Certifying the spin gap of a hexagonal bipyramid in the Hubbard model

The eight sites have one orbital each, and the 18 bonds are 1–2–…–7, 1–6, 1–7, 1–8, 2–7, 2–8, 3–7, 3–8, 4–7, 4–8, 5–7, 5–8 and 6–8. The Hamiltonian is H = −t Σ hᵢⱼ + U Σ nᵢ↑nᵢ↓, where hᵢⱼ = Σσ (c†ᵢσ cⱼσ + h.c.) hops along a bond. Here t = 1 and U = 4, so energies are in units of t.

For six electrons in this finite lattice model, E(S) is the lowest energy with total spin S. Which spin lies lowest, and by how much?

Bounds are rounded outwards (lower ones down, upper ones up). Gaps and percentages come from the rounded numbers.

The one-electron levels are −4.606, −1 (twice), 0, 1 (twice), 2 and 2.606, so six free electrons close a shell below a gap of 1.000.

S | multiplets | free electrons | E(S) ≤ (numerical eigenvector)
0 | 1,176 | −13.21 | −9.646
1 | 1,512 | −12.21 | −9.396
2 | 420 | −10.21 | −8.203
3 | 28 | −4.61 | −4.605

The trial states suggest Δ = E(1) − E(0) ≈ 0.250, but a positive lower bound on Δ needs a lower bound on E(1) above −9.646. We minimize ⟨H⟩ over moments for which ⟨A†B⟩ is a positive semidefinite matrix, and verify the dual solution in interval arithmetic. The sector enters as ⟨A†Z⟩ = 0 for Z = Σnᵢ − 6 and the total Sᶻ − S and S⁺, which annihilate a multiplet's top state. Moments are averaged over the 24 permutations of the sites that preserve H. Rung 0 draws A and B from 1, cᵢσ, nᵢ, nᵢ↑nᵢ↓, cᵢ↑cᵢ↓ and the spins Sᵢ, and each later rung adds a family, all together with adjoints, spin-rotated images and i ↔ j.

rung | added | moments | seconds | E(0) ≥ | E(1) ≥ | Δ ≥ | Δ ≤
0 | – | 35 and 59 | 0.1 | −13.212 | −12.212 | −2.566 | 3.816
1 | nᵢ↓cᵢ↑ on the 8 sites | 46 and 81 | 0.1 | −10.839 | −10.352 | −0.706 | 1.443
2 | Sᶻᵢcⱼ↑ + S⁻ᵢcⱼ↓ on the 18 bonds | 109 and 215 | 0.4 | −10.171 | −9.866 | −0.220 | 0.775
3 | Sᶻᵢcₖ↑ + S⁻ᵢcₖ↓ on the 10 pairs i, k two bonds apart | 162 and 343 | 0.8 | −9.886 | −9.675 | −0.029 | 0.490
4 | nᵢcⱼ↑ on the 18 bonds | 263 and 561 | 2.8 | −9.858 | −9.625 | 0.021 | 0.462
5 | c†ⱼ↓cᵢ↑cᵢ↓ on the 18 bonds | 392 and 827 | 4.7 | −9.848 | −9.593 | 0.053 | 0.452
6 | c†c and cc on all 28 pairs (the D, Q and G conditions) | 430 and 928 | 6.0 | −9.764 | −9.498 | 0.148 | 0.368

Rung 4 is the first to prove Δ > 0, and the last bracket is 88% as wide as the expected gap. For the other spins, rung 1 without the condition on S⁺ gives E(S) ≥ −8.613 for all S ≥ 2. So the ground state is a singlet, and these bounds put every other spin at least 0.148 higher. Here the sectors are small enough for verified Cholesky factorizations of H − E. With the numerical eigenvectors they give −9.6464 ≤ E(0) ≤ −9.6463 and −9.3970 ≤ E(1) ≤ −9.3969, so 0.2493 ≤ Δ ≤ 0.2495. The differences of each rung's two lower bounds, 0.487, 0.305, 0.211, 0.233, 0.255 and 0.266 from rung 1 on, are only estimates. At rung 6, a rotation-invariant mixture with only ⟨S²⟩ ≥ 2 has 430 moments and gives E(1) ≥ −9.650, a loss of 0.152. Keeping Sᶻ = 1 but dropping the condition on S⁺ gives −9.500, a loss of 0.002.

Some uncertified moments at rung 6, beside the symmetry-averaged trial states', are:

moment | S = 0, optimum | S = 0, trial | S = 1, optimum | S = 1, trial
⟨Sᶻ₁⟩ | 0.000 | 0.000 | 0.079 | 0.078
⟨Sᶻ₇⟩ | 0.000 | 0.000 | 0.263 | 0.265
⟨h₁₂⟩ | 0.866 | 0.905 | 0.840 | 0.847
⟨h₁₇⟩ | 0.536 | 0.547 | 0.518 | 0.520
electrons per orbital at −1.000 | 1.645 | 1.806 | 1.402 | 1.408
electrons per orbital at 0.000 | 0.376 | 0.018 | 0.997 | 1.000
electrons per orbital at 1.000 | 0.156 | 0.172 | 0.088 | 0.075
electrons per orbital at 2.000 | 0.069 | 0.056 | 0.073 | 0.076

For other values of U the first rungs give these lower bounds on Δ.

U | E(0) ≤ | E(1) ≤ | difference | rung 1 | rung 2 | rung 3 | rung 4 | rung 5 | rung 6
−8 | −28.758 | −23.813 | 4.945 | 3.063 | 3.271 | 3.707 | 3.857 | 4.199 | 4.426
−2 | −16.023 | −14.436 | 1.587 | 1.035 | 1.094 | 1.283 | 1.345 | 1.463 | 1.549
1 | −12.072 | −11.316 | 0.756 | 0.613 | 0.659 | 0.713 | 0.726 | 0.734 | 0.750
2 | −11.105 | −10.559 | 0.546 | 0.117 | 0.302 | 0.426 | 0.454 | 0.473 | 0.519
8 | −8.175 | −8.023 | 0.152 | −1.404 | −0.579 | −0.332 | −0.246 | −0.205 | −0.098
16 | −7.035 | −6.882 | 0.153 | −1.762 | −0.784 | −0.477 | −0.356 | −0.302 | −0.225